A moment bootstrap for the t–J model on the diamond chain with flux π at n = 8/9

Spin-½ electrons move on an infinite one-dimensional lattice with sites A, B and C in each cell, and the operators c are projected so that no site is doubly occupied. Each cell's bonds, with the far end's cell offset in brackets, are A–B, A–C, B–A(1), with t = 1; C–A(1), with t = −1. Coordination numbers are 4 for A, and 2 for B and C.

  H = Σ_bonds [−t T_ij + J(S_i·S_j − (1/4) n_i n_j)],

with T_ij = Σ_σ (c†_iσ c_jσ + h.c.), n_i = n_i↑ + n_i↓ and S_i the spin at i. Here J = 1. There are n = 8/9 electrons per site, or 8/3 per cell, and e is the ground-state energy per site. Which families of operators raise the lower bound on e most?

Bounds on e are rounded outwards (lower ones down, upper ones up). Gaps and percentages come from the rounded bounds.

For any operators O_a, the matrix ⟨O_a† O_b⟩ is positive semidefinite. The expectation values (moments) of a ground state averaged over the symmetries of H obey this. So the least energy of all symmetric moments that do, and that have the given density, is a lower bound, which a sum of squares certifies. Symmetries may change signs of c, so within a type a hopping on a bond of opposite t counts with a minus sign. Sites are named by position, so B1 is site B of cell 1. The equations of motion
  [c↑(A1), H] = −[c↑(B0) + c↑(B1) + c↑(C1)] + c↑(C0) − 0.25 [n(B0) + n(C0) + n(B1) + n(C1)] c↑(A1) + 0.5([S(B0) + S(C0) + S(B1) + S(C1)]·σ c(A1))↑ + 0.5 n(A1) [c↑(B0) + c↑(B1) + c↑(C1)] − (S(A1)·σ [c(B0) + c(B1) + c(C1)])↑ − 0.5 n(A1) c↑(C0) + (S(A1)·σ c(C0))↑,
  [c↑(B0), H] = −[c↑(A0) + c↑(A1)] − 0.25 [n(A0) + n(A1)] c↑(B0) + 0.5([S(A0) + S(A1)]·σ c(B0))↑ + 0.5 n(B0) [c↑(A0) + c↑(A1)] − (S(B0)·σ [c(A0) + c(A1)])↑
suggest which O to try, with σ the Pauli matrices.

Positive density matrices on single bonds, kept throughout, give e ≥ −1.3334. At that optimum the amplitudes g = ⟨c†_i↑ c_j↑⟩ around site A have Σg² = 4 × 0.0556² ≈ 0.012, within Pauli's limit ⟨n↑⟩(1 − ⟨n↑⟩) = 0.444 × 0.556 ≈ 0.247. Operators are taken from windows: those of radius 0 to 6, counted in bonds, around the sites A0 B0 hold 2, 6, 9, 12, 15, 18 and 21 sites. Taking as O every c_i and c†_i in the largest window gains nothing at this precision. That optimum has Σg² = 4 × 0.0556² ≈ 0.012. The site is empty, spin up or spin down with probabilities 0.111, 0.4445 and 0.4445, and Cauchy–Schwarz limits Σg² to 0.111 × 0.4445 ≈ 0.049.

Upper bounds come from trial states. Uncorrelated sites, filled at random, have energy −64/243. A Fermi sea with one fixed spin direction on each site in a tripled cell (a net spin of 0.11 per site, densities that differ by up to 0.73 on equivalent sites) gives e ≤ −0.6500. Matrix-product states of bond dimension 16, 40 and 100 give e ≤ −0.8640, −0.8645 and −0.8646. A gap is the distance from a lower bound to −0.8646, relative to the energy −64/243 + 0.8646 ≈ 0.6012 gained over the uncorrelated sites.

Each round now tries every remaining family and keeps the best. One-site operators fill the window of radius 3, and the others that of radius 2, which has 10 bonds. Here a pair i, j is a bond; a triple i, j, k is any three connected sites; l is two bonds from i; ñ_i = n_i − 2/3. Adjoints and all spin components are included. The 4-site ρ is the density matrix of the sites A0 B0 C0 A1. A ground state also has ⟨[H, O]⟩ = 0, which is tried for number-conserving O of low degree whose equation needs no new moments. Each entry is the rise of the rounded lower bound, in percent of the distance 0.4688 from −1.3334 to the upper bound, and 0 stands for anything under 0.05.
family | new moments at first | round 1 | round 2 | round 3 | round 4 | round 5
{n_i, S_i, c†_i c_j} | 101 | 7.8 | 0 | 0.9 | 0 | 0
c_i c_j | 26 | 0 | 0.3 | 0.1 | 0 | 0
ñ_i c_j | 85 | 0 | 3.8 | 4.5 | kept | kept
S_i c_j | 116 | 76.5 | kept | kept | kept | kept
S_i S_j | 34 | 64.9 | 0 | 0 | 0 | 0
c_i c_j c_k | 220 | 0 | 0 | 0.2 | 0 | 0
c_i c_l | 51 | 0 | 0 | 1.2 | 0 | 0
ñ_i c_l | 117 | 0 | 0 | 1.4 | 0.2 | kept
S_i c_l | 168 | 0 | 11.5 | kept | kept | kept
4-site ρ | 34 | 70.2 | 6.3 | 1.0 | 0.1 | 0.1
⟨[H, O]⟩ = 0 | 0 | no equations | no equations | 0 | 0 | 0
Once S_i c_j is in, the gain from S_i c_l grows from 0% to 11.5%. Once S_i c_j is in, the gain from ñ_i c_j grows from 0% to 3.8%. Most of what S_i S_j offered in round 1 is also supplied by S_i c_j. Most of what 4-site ρ offered in round 1 is also supplied by S_i c_j.

In the ladder each row adds to those above it. The last columns are some uncertified means at one optimum. Sums and limits use their unrounded values.
added | moments | largest matrix | seconds for this solve alone | lower bound | gap | T_ij | S_i·S_j | n_i n_j | Σg² | its Cauchy–Schwarz limit
bonds only | 5 | 2 | <0.1 | −1.3334 | 78% | 0.222 | −0.583 | 0.778 | 0.012 | 0.049
c_i | 23 | 21 | <0.1 | −1.3334 | 78% | 0.222 | −0.583 | 0.778 | 0.012 | 0.049
S_i c_j | 139 | 41 | 0.1 | −0.9746 | 18% | 0.218 | −0.319 | 0.776 | 0.012 | 0.051
S_i c_l | 429 | 67 | 0.6 | −0.9205 | 9.3% | 0.213 | −0.286 | 0.765 | 0.011 | 0.059
ñ_i c_j | 622 | 87 | 1 | −0.8995 | 5.8% | 0.210 | −0.272 | 0.772 | 0.011 | 0.059
ñ_i c_l | 918 | 113 | 2 | −0.8984 | 5.6% | 0.210 | −0.271 | 0.770 | 0.011 | 0.059
4-site ρ | 927 | 113 | 2 | −0.8977 | 5.5% | 0.209 | −0.271 | 0.770 | 0.011 | 0.058
all the others at once | 1233 | 113 | 2 | −0.8917 | 4.5% | 0.204 | −0.272 | 0.773 | 0.010 | 0.058
A spin with four neighbours has Σ_j S_i·S_j ≥ −1.5. In the row 'c_i', site A holds a spin with probability 0.889, which allows −1.334, yet the sum is −2.333. The later rows respect this to 0.01 at that site.

From the bound −0.8977 after round 5, leaving out S_i c_j costs 0.1068; c_i costs 0.0407; S_i c_l costs 0.0290; ñ_i c_j costs 0.0143; ñ_i c_l costs 0.0011; 4-site ρ costs 0.0007.

The gap 0.0271 of the best bound splits among the terms of H by the difference of their uncertified means (each T as on the first bond of its type):
term | coefficient per site | mean in the bound | in the best trial state | part of the gap
T_ij | −4/3 | 0.2035 | 0.1933 | 0.0136
S_i·S_j | 4/3 | −0.2720 | −0.2626 | 0.0125
n_i n_j | −1/3 | 0.7730 | 0.7701 | 0.0010

Result: −0.8917 ≤ e ≤ −0.8646, a gap of 4.5%. The best mean-field energy found, −0.6500, is too high by 0.2146 to 0.2417.